Order of two Bloch levels at Z in a tetragonal lattice with space group P4/nmm

A particle in the infinite continuum has H = −∇² + V, with

V = 0.3 C₁ − 0.5 C₂
C₁ = sin x sin z + sin y sin z
C₂ = sin x sin y cos z

The coordinates are the phases bᵢ·r of the cell's reciprocal basis, so ∇² = ∂x² + ∂y² + 0.75∂z², with energies in units of ħ²b₁²/2m. Reciprocal vectors G = (h, j, l) have integer entries, and |G|² = h² + j² + 0.75l².

At Bloch vector k = (0, 0, 1/2), sector A is even under (x, y, z) → (−x + π, y, z), (y, x, z) and (−y, x + π, −z). Sector B is even under (−x + π, y, z) and (−y + π, −x + π, z), and odd under (y + π, x + π, −z). Bound their lowest levels, E_A and E_B, and Δ = E_B − E_A.

Bounds are rounded outwards (lower ones down, upper ones up), and each term in a sum's upper bound is rounded up. Percentages, and bounds on Δ for this V, come from the printed numbers.

Term by term V ≥ −(0.3×2 + 0.5×1) = −1.1, and subdividing the cell proves V ≥ v = −0.782.

Sector A has symmetrized waves of kinetic energy 0.1875, 1.1875, 1.6875, …, of which five are needed.

function | kinetic energy t | mean square
f₁ = cos(z/2) | 0.1875 | 1/2
f₂ = sin x sin(z/2) + sin y sin(z/2) | 1.1875 | 1/2
f₃ = sin x sin y cos(z/2) | 2.1875 | 1/8
f₄ = sin x sin(3z/2) + sin y sin(3z/2) | 2.6875 | 1/2
f₅ = sin x sin y cos(3z/2) | 3.6875 | 1/8

C₁f₁ = (1/2) f₂ + (1/2) f₄
C₂f₁ = (1/2) f₃ + (1/2) f₅
Vf₁ = 0.15 f₂ − 0.25 f₃ + 0.15 f₄ − 0.25 f₅

So f₁ has energy θ = 0.1875, and squared couplings (after normalization) w₂ = 0.15² = 0.0225, w₃ = 0.25²/4 = 0.015625, w₄ = 0.15² = 0.0225 and w₅ = 0.25²/4 = 0.015625. W = V − v is nonnegative with mean 0.782 in f₁, so Cauchy–Schwarz gives W ≥ |Wf₁⟩⟨Wf₁|/⟨f₁, Wf₁⟩ (Aronszajn). This rank-one term lifts the lowest level of −∇² + v from −0.5945 to at least E, for any E between that and the next level, 0.4055, at which Σ w/(t + v − E) ≤ 0.782²/(E + 0.5945) − 0.782. At E = 0.09 the left side is 0.0225/0.3155 + 0.015625/1.3155 + 0.0225/1.8155 + 0.015625/2.8155 ≤ 0.072 + 0.012 + 0.013 + 0.006 = 0.103 and the right is at least 0.111, so E_A ≥ 0.09. V averages 0.125 in f₂, so f₁ + u f₂ has energy (0.1875 + 0.3 u + 1.3125 u²)/(1 + u²), and u = −0.13 gives E_A ≤ 0.17.

Sector B starts at t = 0.1875, 1.1875, 1.6875, …, of which five are needed.

function | t | mean square
g₁ = sin(z/2) | 0.1875 | 1/2
g₂ = sin x cos(z/2) + sin y cos(z/2) | 1.1875 | 1/2
g₃ = sin x sin y sin(z/2) | 2.1875 | 1/8
g₄ = sin x cos(3z/2) + sin y cos(3z/2) | 2.6875 | 1/2
g₅ = sin x sin y sin(3z/2) | 3.6875 | 1/8

C₁g₁ = (1/2) g₂ − (1/2) g₄
C₂g₁ = −(1/2) g₃ + (1/2) g₅
Vg₁ = 0.15 g₂ + 0.25 g₃ − 0.15 g₄ − 0.25 g₅

Here θ = 0.1875, and w₂ = 0.15² = 0.0225, w₃ = 0.25²/4 = 0.015625, w₄ = 0.15² = 0.0225 and w₅ = 0.25²/4 = 0.015625. Now W has mean 0.782, and E = 0.09 lies between −0.5945 and 0.4055. The sum is 0.0225/0.3155 + 0.015625/1.3155 + 0.0225/1.8155 + 0.015625/2.8155 ≤ 0.072 + 0.012 + 0.013 + 0.006 = 0.103, against 0.782²/0.6845 − 0.782 ≥ 0.111, so E_B ≥ 0.09. V averages −0.125 in g₂, so g₁ + u g₂ has energy (0.1875 + 0.3 u + 1.0625 u²)/(1 + u²), and u = −0.17 gives E_B ≤ 0.17.

So far −0.08 ≤ Δ ≤ 0.08, which leaves the order open. Now let P project on a sector's n functions of least kinetic energy, listed above or not. Ritz's upper bound ignores the rest. Schur's lower bound keeps the couplings to them, but lowers V to −0.782 among them. Aronszajn's lowers W = V + 0.782 ≥ 0 to WP(PWP)⁻¹PW, and also bounds the second level, which Temple's inequality needs.

sector | n | Ritz (upper) | Schur | Aronszajn | Temple | (upper − best lower)/splitting | time
A | 1 | 0.188 | 0.087 | 0.096 | −0.063 | 2814% | 5 ms
A | 3 | 0.168 | 0.131 | 0.134 | 0.111 | 1040% | 5 ms
A | 7 | 0.14214 | 0.14196 | 0.14197 | 0.14128 | 5.2% | 5 ms
A | 17 | 0.141998 | 0.141984 | 0.141984 | 0.141892 | 0.43% | 6 ms
A | 39 | 0.14198501 | 0.14198500 | 0.14198500 | 0.14198497 | 0.00031% | 7 ms
B | 1 | 0.188 | 0.087 | 0.096 | −0.063 | 2814% | 4 ms
B | 3 | 0.163 | 0.137 | 0.138 | 0.101 | 765% | 9 ms
B | 7 | 0.14539 | 0.14523 | 0.14523 | 0.14443 | 4.9% | 11 ms
B | 17 | 0.145265 | 0.145254 | 0.145254 | 0.145157 | 0.34% | 6 ms
B | 39 | 0.14525488 | 0.14525486 | 0.14525486 | 0.14525484 | 0.00061% | 14 ms

Hence 0.00326985 ≤ Δ ≤ 0.00326988, and A is lower. Among all the levels at this k (uncertified), E_A is band 1 and E_B is band 2.

First-order perturbation theory gives Δ = 0, missing the splitting. Second order gives 0.1875 − 0.0225/1 − 0.015625/2 − 0.0225/2.5 − 0.015625/3.5 ≈ 0.14372 for A, which is provably too high, by about 53% of |Δ|. For B it gives 0.1875 − 0.0225/1 − 0.015625/2 − 0.0225/2.5 − 0.015625/3.5 ≈ 0.14372, which is provably too low, by about 47% of |Δ|.

By Hellmann–Feynman, ⟨C⟩ is a level's slope in that term's amplitude. Every term has mean 0 in f₁ and g₁. The means in the converged states are uncertified.

term | mean in state A | in state B
C₁ | −0.22 | −0.20
C₂ | 0.05 | 0.05

Removing any one term leaves a proved |Δ| ≤ 0.000001.